Boundary terms in a cluster bound for the ionic t–V model on the Union Jack lattice at n = 1/4

Spinless fermions move on an infinite two-dimensional lattice with sites A and B in each cell. Each cell's bonds, with the far end's cell offset in brackets, are of two types:
  α (half-diagonals): A–B, B–A(1,0), B–A(0,1), B–A(1,1), with t = 1, V = −0.5
  β (sides): A–A(1,0), A–A(0,1), with t = 0.25, V = −0.12
Coordination numbers are 8 for A, and 4 for B.

  H = Σ_bonds [−t T_ij + V n_i n_j] + Σ_sites ε n_i,

with T_ij = c†_i c_j + h.c. and n_i = c†_i c_i. Here ε = 2 on A; ε = −2 on B. There are n = 1/4 fermions per site, or 1/2 per cell, and e is the ground-state energy per site.

Take the cluster A00 B00 A01 B01 A10 B10 A11 B11 A12, with sites numbered 1 to 9 in that order. Sites are named by position, so B10 is site B of cell (1,0). Which equalities between the means of equivalent operators raise its lower bound on e most, starting from equal weights?

Bounds are rounded outwards (lower ones down, upper ones up). Gaps and percentages come from the printed numbers.

Averaging a ground state over the lattice's symmetries keeps its energy and gives equivalent terms equal means. So if a cluster operator h has the same total coefficient, for each type of term, as one cell of H − μ Σ n_i, then 2e − 0.5μ = ⟨h⟩, which is at least the lowest level λ of h over all sectors of particle number. Each bound has its own best μ, and a cluster's means refer to a mixture of the lowest states of h with the right density. The cluster has the bonds α 12 23 25 27 34 47 49 56 67 78 89, β 13 15 37 57 79. Equal weights give
  h = −(4/11)(T_12 + T_23 + T_25 + T_27 + T_34 + T_47 + T_49 + T_56 + T_67 + T_78 + T_89) − 0.1(T_13 + T_15 + T_37 + T_57 + T_79) − (2/11)(n_1 n_2 + n_2 n_3 + n_2 n_5 + n_2 n_7 + n_3 n_4 + n_4 n_7 + n_4 n_9 + n_5 n_6 + n_6 n_7 + n_7 n_8 + n_8 n_9) − 0.048(n_1 n_3 + n_1 n_5 + n_3 n_7 + n_5 n_7 + n_7 n_9) + 0.4(n_1 + n_3 + n_5 + n_7 + n_9) − 0.5(n_2 + n_4 + n_6 + n_8) − μ[0.2(n_1 + n_3 + n_5 + n_7 + n_9) + 0.25(n_2 + n_4 + n_6 + n_8)],
and e ≥ −1.0485 at μ ≈ −2.89. The largest sector has 126 states. Some of the means that should agree are (uncertified)
  n_1 0.066, n_3 0.086, n_5 0.127, n_7 0.213, n_9 0.145;
  n_2 0.545, n_4 0.410, n_6 0.206, n_8 0.330;
  T_12 0.375, T_23 0.330, T_25 0.499, T_27 0.358, T_34 0.227, T_47 0.438, T_49 0.466, T_56 0.288, T_67 0.272, T_78 0.352, T_89 0.428;
  n_1 n_2 0.001, n_2 n_3 0.021, n_2 n_5 0.008, n_2 n_7 0.086, n_3 n_4 0.025, n_4 n_7 0.040, n_4 n_9 0.006, n_5 n_6 0.007, n_6 n_7 0.027, n_7 n_8 0.040, n_8 n_9 0.003;
  T_13 0.103, T_15 0.171, T_37 0.227, T_57 0.170, T_79 0.227;
  n_1 n_3 0.003, n_1 n_5 0.001, n_3 n_7 0.005, n_5 n_7 0.019, n_7 n_9 0.017.

Upper bounds come from trial states. Uncorrelated sites, filled at random so as to minimize just the on-site terms, have energy −0.5. A Hartree–Fock state with about equal densities on equivalent sites gives e ≤ −0.8820. Separate strips holding 13/15 of the bonds, in matrix-product states of bond dimension 50, give e ≤ −0.8477. A gap is the distance from a lower bound to −0.8820, relative to the energy −0.5 + 0.8820 = 0.3820 gained over the uncorrelated sites.

If operators F and G are equivalent in the lattice, a multiple of F − G may be added to h, and the best one forces ⟨F⟩ = ⟨G⟩. For the five types of operator whose means disagree most, among simple ones on up to three orbitals, imposing just the most violated relation gives
  T_48 − T_24, with mean 0.689: e ≥ −1.0271;
  n_2 T_48 − n_6 T_24, with mean 0.357: e ≥ −1.0323;
  n_2 − n_6, with mean 0.339: e ≥ −1.0404;
  T_16 − T_29, with mean 0.308: e ≥ −1.0317;
  T_25 − T_34, with mean 0.272: e ≥ −1.0366.
Each step below makes such trials and keeps the best, reoptimizing all coefficients. An arrow is a translation, and ~ another symmetry.
step | F | G | their sites | ⟨F⟩, ⟨G⟩ before | both after | lower bound | its rise as a share of the starting gap
1 | T_48 | T_24 | B01 B11 ~ B00 B01 | 0.656, −0.033 | 0.350 | −1.0271 | 13%
2 | n_2 T_78 | n_6 T_47 | B00 A11 B11 ~ B10 B01 A11 | 0.304, 0.037 | 0.175 | −1.0247 | 1.4%
3 | n_7 | n_1 | A11 → A00 | 0.217, 0.051 | 0.136 | −1.0040 | 12%
4 | T_12 | T_67 | A00 B00 ~ B10 A11 | 0.477, 0.249 | 0.390 | −0.9885 | 9.3%
5 | T_12 | T_78 | A00 B00 → A11 B11 | 0.390, 0.264 | 0.330 | −0.9833 | 3.1%
6 | T_35 | T_17 | A01 A10 ~ A00 A11 | 0.114, −0.004 | 0.076 | −0.9804 | 1.7%
7 | T_16 | T_14 | A00 B10 ~ A00 B01 | 0.274, −0.077 | 0.106 | −0.9799 | 0.3%
8 | T_16 | T_45 | A00 B10 ~ B01 A10 | 0.106, −0.025 | 0.044 | −0.9760 | 2.3%
9 | T_57 | T_37 | A10 A11 ~ A01 A11 | 0.192, 0.129 | 0.164 | −0.9742 | 1.1%
10 | T_79 | T_15 | A11 A12 ~ A00 A10 | 0.180, 0.117 | 0.157 | −0.9724 | 1.1%
11 | n_6 T_25 | n_4 T_27 | B10 B00 A10 ~ B01 B00 A11 | 0.116, 0.048 | 0.080 | −0.9711 | 0.8%
12 | n_4 T_89 | n_2 T_47 | B01 B11 A12 ~ B00 B01 A11 | 0.115, 0.052 | 0.073 | −0.9692 | 1.1%

At step 3 the largest mismatch, 0.186 between T_26 and T_68, would have gained 0.0006, against 0.0207 for the one kept. Steps 1, 2, 6, 7, 8, 11 and 12 bring in operators that h did not contain. Rounded to three decimals, the final certificate, at μ = −2.885, adds to h
  0.075(T_48 − T_24) + 0.043(n_2 T_78 − n_6 T_47) + 0.77(n_7 − n_1) + 0.14(T_12 − T_67) + 0.203(T_12 − T_78) + 0.228(T_35 − T_17) − 0.062(T_16 − T_14) + 0.187(T_16 − T_45) + 0.13(T_57 − T_37) + 0.132(T_79 − T_15) + 0.097(n_6 T_25 − n_4 T_27) + 0.101(n_4 T_89 − n_2 T_47).
With 0, 1, 2, … fermions the lowest levels are about 0.00, −0.496, −0.496, −0.496, −0.495, −0.39, 0.08, 0.88, 1.92, 3.53. The proved minimum gives e ≥ [−0.4961 − 2.885 × 0.5]/2 = −0.9693. A separate certificate, not shown, has less rounded coefficients, and its own minimum over all particle numbers gives −0.9692.

Optimizing the weights of H's terms imposes 35 relations and gives −0.9345. Whole families add to that:
family | more relations | lower bound | share of that gap closed
+ T_ij | 13 | −0.9322 | 4.4%
+ n_i n_j | 13 | −0.9341 | 0.8%
+ the families on up to two orbitals together | 26 | −0.9316 | 5.5%
The single families' largest mismatches at the optimized weights are T_69 0.036 against T_29 −0.072; n_4 n_8 0.131 against n_6 n_8 0.110.
The last row took 0.7 s from a warm start, and the twelve chosen relations reach 68% of its gain over their starting point.

The gap 0.0496 of the best bound splits among the terms of H by the difference of their uncertified means:
term | coefficient per site | mean in the bound | in the best trial state | part of the gap
n_i on A | 1 | 0.1335 | 0.1143 | −0.0192
n_i on B | −1 | 0.3665 | 0.3857 | −0.0192
T_ij on α bonds | −2 | 0.3196 | 0.2785 | 0.0822
n_i n_j on α bonds | −1 | 0.0273 | 0.0247 | 0.0026
T_ij on β bonds | −0.25 | 0.1213 | 0.1106 | 0.0027
n_i n_j on β bonds | −0.12 | 0.0142 | 0.0100 | 0.0005

Result: −0.9316 ≤ e ≤ −0.8820, a gap of 13%. The lower bound comes from adding the families on up to two orbitals together, by a separate certificate that is not shown.